Ising wheel of six spins with a mode that stretches three bonds

With Pauli matrices X, Y, Z, and no cut-off on the quanta, whose energy is the unit,
H = h + a†a + gV(a + a†), g = 0.6,
h = X₁ + X₂ + X₃ + X₄ + X₅ + X₆ + 0.5(Z₁Z₂ + Z₁Z₃ + Z₁Z₄ + Z₁Z₅ + Z₁Z₆ + Z₂Z₃ + Z₂Z₆ + Z₃Z₄ + Z₄Z₅ + Z₅Z₆),
V = Z₁Z₆ + Z₂Z₃ + Z₄Z₅.
Enclose the lowest energy E.

Bounds are rounded outwards (lower ones down, upper ones up). Gaps come from the printed numbers.

h has the lowest level −6.471. With |A|² = A†A, dropping |a + gV|² leaves h − 0.36V² ≥ −7.964, where
V² = 3 + 2(Z₁Z₂Z₃Z₆ + Z₁Z₄Z₅Z₆ + Z₂Z₃Z₄Z₅).
The bound ignores the commutators
C = [h, V] = −2i(Y₁Z₆ + Z₁Y₆ + Y₂Z₃ + Z₂Y₃ + Y₄Z₅ + Z₄Y₅),
D = [V, C] = −4(X₁ + X₂ + X₃ + X₄ + X₅ + X₆),
C†C = 24 + 8(X₁X₆ + X₂X₃ + X₄X₅) + 8(Y₁Y₂Z₃Z₆ + Y₁Z₂Y₃Z₆ + Z₁Y₂Z₃Y₆ + Z₁Z₂Y₃Y₆ + Y₁Y₄Z₅Z₆ + Y₁Z₄Y₅Z₆ + Z₁Y₄Z₅Y₆ + Z₁Z₄Y₅Y₆ + Y₂Z₃Y₄Z₅ + Y₂Z₃Z₄Y₅ + Z₂Y₃Y₄Z₅ + Z₂Y₃Z₄Y₅).

Eigenstates have ⟨[H, Va]⟩ = ⟨(C − V)a − gV²⟩ = 0. Adding cg times this and its adjoint turns the square into |a + g(1 − c)V − gcC|², and leaves h − g²[(1 + c²)V² − c(1 − c)D + c²C†C]. Its lowest level, a lower bound on E for any c, is at least −7.659 at c = 0.05, −7.467 at 0.1, −7.403 at 0.15, −7.509 at 0.2 and −7.889 at 0.25 (near the best of eleven values tried, 30 ms in all). For c = 0.15 the operator is
h − 0.3681V² + 0.0459D − 0.0081C†C = −1.2987 + 0.8164(X₁ + X₂ + X₃ + X₄ + X₅ + X₆) + 0.5(Z₁Z₂ + Z₁Z₃ + Z₁Z₄ + Z₁Z₅ + Z₁Z₆ + Z₂Z₃ + Z₂Z₆ + Z₃Z₄ + Z₄Z₅ + Z₅Z₆) − 0.0648(X₁X₆ + X₂X₃ + X₄X₅) − 0.0648(Y₁Y₂Z₃Z₆ + Y₁Z₂Y₃Z₆ + Z₁Y₂Z₃Y₆ + Z₁Z₂Y₃Y₆ + Y₁Y₄Z₅Z₆ + Y₁Z₄Y₅Z₆ + Z₁Y₄Z₅Y₆ + Z₁Z₄Y₅Y₆ + Y₂Z₃Y₄Z₅ + Y₂Z₃Z₄Y₅ + Z₂Y₃Y₄Z₅ + Z₂Y₃Z₄Y₅) − 0.7362(Z₁Z₂Z₃Z₆ + Z₁Z₄Z₅Z₆ + Z₂Z₃Z₄Z₅).

The adiabatic bound works with the coordinate q = (a + a†)/2 instead. The zero-point energy of an oscillator of frequency κ gives a†a ≥ (1 − κ²)q² − (1 − κ)/2, and what is left can be minimized at each q. The lowest level of h + 1.2qV is concave in q, so it lies above its chords, and its slope is at most 3.6 in size. At q = −2.4, −2, …, 2.4 it is at least −10.73, −9.516, −8.406, −7.46, −6.766, −6.417, −6.472, −6.91, −7.647, −8.59, −9.67, −10.84, −12.073. With κ = 0.15 the worst piece is −5.35 − 2.7q + 0.9775q² − 0.425, at q ≈ 1.381, so E ≥ −7.640. A finer and wider grid gives −7.626 at κ = 0.15, and a coherent state at q = 1.3 gives E ≤ −7.158.

Ritz gives −6.802 with 1 quantum, −6.989 with 2, −7.187 with 4 and −7.2598 with 8. From below, E ≥ x if every 64×64 pivot Fₙ = h + n − x − (n + 1)g²VFₙ₊₁⁻¹V is positive, where a completed square shows Fₙ ≥ n/2 for large n. With that and Ritz at 27 quanta, E is in [−7.2613646, −7.2613645] (0.2 s). Relative to the shift from h's level (≈ 0.790) the gaps are 89% (square), 18% (commutator) and 46% (adiabatic).

uncertified means | h | V² | D | C†C
lowest level at c = 0 | −6.13 | 5.10 | 20.10 | 31.19
at c = 0.15 | −5.78 | 5.78 | 17.65 | 37.26
Ritz state, with ⟨a†a⟩ ≈ 1.5 | −5.53 | 5.92 | 16.51 | 45.09

As g varies, with the lower bounds on the left:
g | square | commutator (c) | adiabatic (κ) | E | coherent state
0.15 | −6.547 | −6.506 (0.15) | −6.575 (0.88) | [−6.494, −6.493] | −6.478
0.3 | −6.785 | −6.622 (0.15) | −6.737 (0.65) | [−6.569, −6.568] | −6.507
0.45 | −7.230 | −6.865 (0.15) | −7.012 (0.35) | [−6.752, −6.751] | −6.627
0.6 | −7.964 | −7.403 (0.15) | −7.626 (0.15) | [−7.262, −7.261] | −7.158
0.9 | −10.792 | −10.384 (0.1) | −10.738 (0.05) | [−10.275, −10.274] | −10.245
1.2 | −15.812 | −15.568 (0.05) | −16.017 (0) | [−15.527, −15.526] | −15.516